Is there a complete gap above band 1 of a centred rectangular lattice with plane group cm?

An atom in the infinite continuum has H = −∇² + V with

V = 12 cos x cos y − 8 cos 3x sin y.

The coordinates are the phases bᵢ·r of the conventional cell's reciprocal basis, so ∇² = ∂x² + 2∂y², with energies in units of ħ²b₁²/2m. Reciprocal vectors G = (h, j) have integer entries with h + j even, and |G|² = h² + 2j². Bound Δ = min E₂(k) − max E₁(k), over the whole Brillouin zone of the primitive cell.

Bounds are rounded outwards (lower ones down, upper ones up), and squared distances are rounded up. Percentages and bounds on Δ come from the printed numbers, unless marked “before rounding” or “by slope”.

Term by term V ≥ −(12×1 + 8×1) = −20, and subdividing the cell proves V ≥ v = −14.5. Treated as separate oscillators (uncertified), the wells give Δ ≈ 3.1.

well at (in units of π) | per primitive cell | V | curvatures κ | quanta √(2κ) | lowest level
(0, 0.81) | 1 | −14.4 | 28.8, 49.9 | 7.59, 9.99 | −5.6
(0.71, 1/4) | 2 | −10.4 | 11.8, 60.9 | 4.86, 11.0 | −2.5

Symmetry and time reversal leave 1/4 of the zone, a quadrilateral with corners Γ = (0, 0), (1, 0), (1, 1/4) and (0, 3/4), where |k|² ≤ 9/8. Plane waves up to a cutoff give upper bounds. On the rest H(k) ≥ d(G) = (|G| − |k|max)² − 14.5. If every d exceeds −3, subtracting Σ V|G⟩⟨G|V/(d + 3) over them (Schur) gives a lower matrix, whose levels below −3 are lower bounds at every k. Where a coarse search puts the edges, the two matrices give:

G² up to | waves | least d | E₁ at (1, 0) | E₂ at (1, 0)
8 | 9 | (√11 − 1.06)² − 14.5 ≈ −9.4 | ≤ −5.75, no lower bound | ≤ −1.29, no lower bound
19 | 23 | (√24 − 1.06)² − 14.5 ≈ 0.2 | [−8.41, −6.90] | [−4.82, −3.09]
44 | 51 | (√48 − 1.06)² − 14.5 ≈ 19.9 | [−7.1431, −7.1355] | [−3.3579, −3.3491]
88 | 99 | (√96 − 1.06)² − 14.5 ≈ 61.9 | [−7.13982, −7.13976] | [−3.35453, −3.35442]

With 99 waves, the symmetry points and corners show that Δ ≤ −3.35 + 7.14 = 3.79:

k | levels for V = 0 | E₁ | E₂
Γ | 0, 3 (×4) | [−7.16, −7.15] | [−3.11, −3.10]
(1/2, 1/2) | 3/4 (×2) | [−7.15, −7.14] | [−3.25, −3.24]
(1, 0) | 1 (×2) | [−7.14, −7.13] | [−3.36, −3.35]
(1, 1/4) | 9/8 (×3) | [−7.15, −7.14] | [−3.33, −3.32]

In between, use that H(k) − |k|² is affine in k. Cut the domain into six cells and freeze the lowest state of each centre. Its energy is at least E₁ and convex in k, so the corners prove E₁ ≤ −6.88:

corners | top Ritz value there
Γ, (1/2, 1/8), (1/2, 1/2) | −6.96, −7.10, −6.94
Γ, (1/2, 1/2), (0, 3/8) | −6.96, −6.94, −7.11
Γ, (1, 0), (1/2, 1/8) | −6.91, −6.88, −7.13
(0, 3/8), (1/2, 1/2), (0, 3/4) | −7.06, −7.03, −7.02
(1/2, 1/8), (1, 0), (1, 1/4) | −7.03, −7.07, −7.08
(1/2, 1/8), (1, 1/4), (1/2, 1/2) | −7.06, −7.02, −7.03

For E₂, cut the domain afresh, and in each cell add to the lower matrix a large multiple of the projector on the centre's lowest state. That has rank one, so the least eigenvalue μ is still at most E₂. For any point c, μ − |k − c|² is concave in k, so its least value at the corners bounds the whole cell. With rounded entries this gives E₂ ≥ −3.55:

corners | μ there | c | squared distance to c | least difference
Γ, (1/2, 0), (1/2, 1/8) | −3.19, −3.27, −3.27 | (0.33, 0.06) | 0.12, 0.04, 0.04 | −3.31
Γ, (1/2, 1/8), (1/2, 1/2) | −3.19, −3.27, −3.28 | (0.28, 0.28) | 0.24, 0.10, 0.15 | −3.43
Γ, (1/2, 1/2), (0, 3/4) | −3.14, −3.33, −3.35 | (0.05, 0.44) | 0.39, 0.21, 0.20 | −3.55
(1/2, 0), (1, 0), (1/2, 1/8) | −3.27, −3.44, −3.27 | (0.9, 0.02) | 0.17, 0.02, 0.19 | −3.46
(1/2, 1/8), (1, 0), (1, 1/4) | −3.33, −3.38, −3.35 | (0.82, 0.1) | 0.11, 0.06, 0.08 | −3.44
(1/2, 1/8), (1, 1/4), (1/2, 1/2) | −3.27, −3.41, −3.26 | (0.83, 0.31) | 0.18, 0.04, 0.19 | −3.45

Conversely, E₁ ≥ −7.13982 at (1, 0) and E₂ ≤ −3.35442 there too, so Δ ≤ 3.78540. The slack is the distance to that, as a share of its size. Now bisect the worst cell repeatedly, each half keeping its parent's bound if that is better. Here the corner values and distances aren't rounded. For comparison, the last column uses only that √(E + 14.5) has slope at most 1 in k, with at least as many cells.

cells | max E₁ ≤ | min E₂ ≥ | Δ ≥ | slack | time | Δ ≥, by slope
2 + 2 | −6.68 | −3.90 | 2.78 | 27% | 41 ms | −4.36
6 + 6 | −6.88 | −3.54 | 3.34 | 12% | 0.2 s | −2.21
24 + 24 | −7.088 | −3.361 | 3.727 | 1.5% | 0.7 s | 0.94
100 + 100 | −7.1329 | −3.3546 | 3.7783 | 0.19% | 3.0 s | 2.51
400 + 100 | −7.13973 | −3.35453 | 3.78520 | 0.0053% | 5.4 s | 3.18

So 3.78520 ≤ Δ ≤ 3.78540, and the gap is complete. Before rounding, the cutoff's uncertainty in the two levels behind the upper bound makes up 83% of this interval. Discarding the cells whose bounds rule them out puts the minimum within 0.045 of (1, 0), up to symmetry. The oscillator estimate is about 0.82 times the gap.

The same proof at other depths gives:

V scaled by | max E₁ | min E₂ | Δ
0.25 | [−0.34, −0.33] | [0.65, 0.66] | [0.98, 1.00]
0.5 | [−2.39, −2.37] | [−0.31, −0.30] | [2.06, 2.09]
0.75 | [−4.69, −4.68] | [−1.70, −1.69] | [2.98, 3.00]
1 | [−7.13982, −7.13973] | [−3.35453, −3.35442] | [3.78520, 3.78540]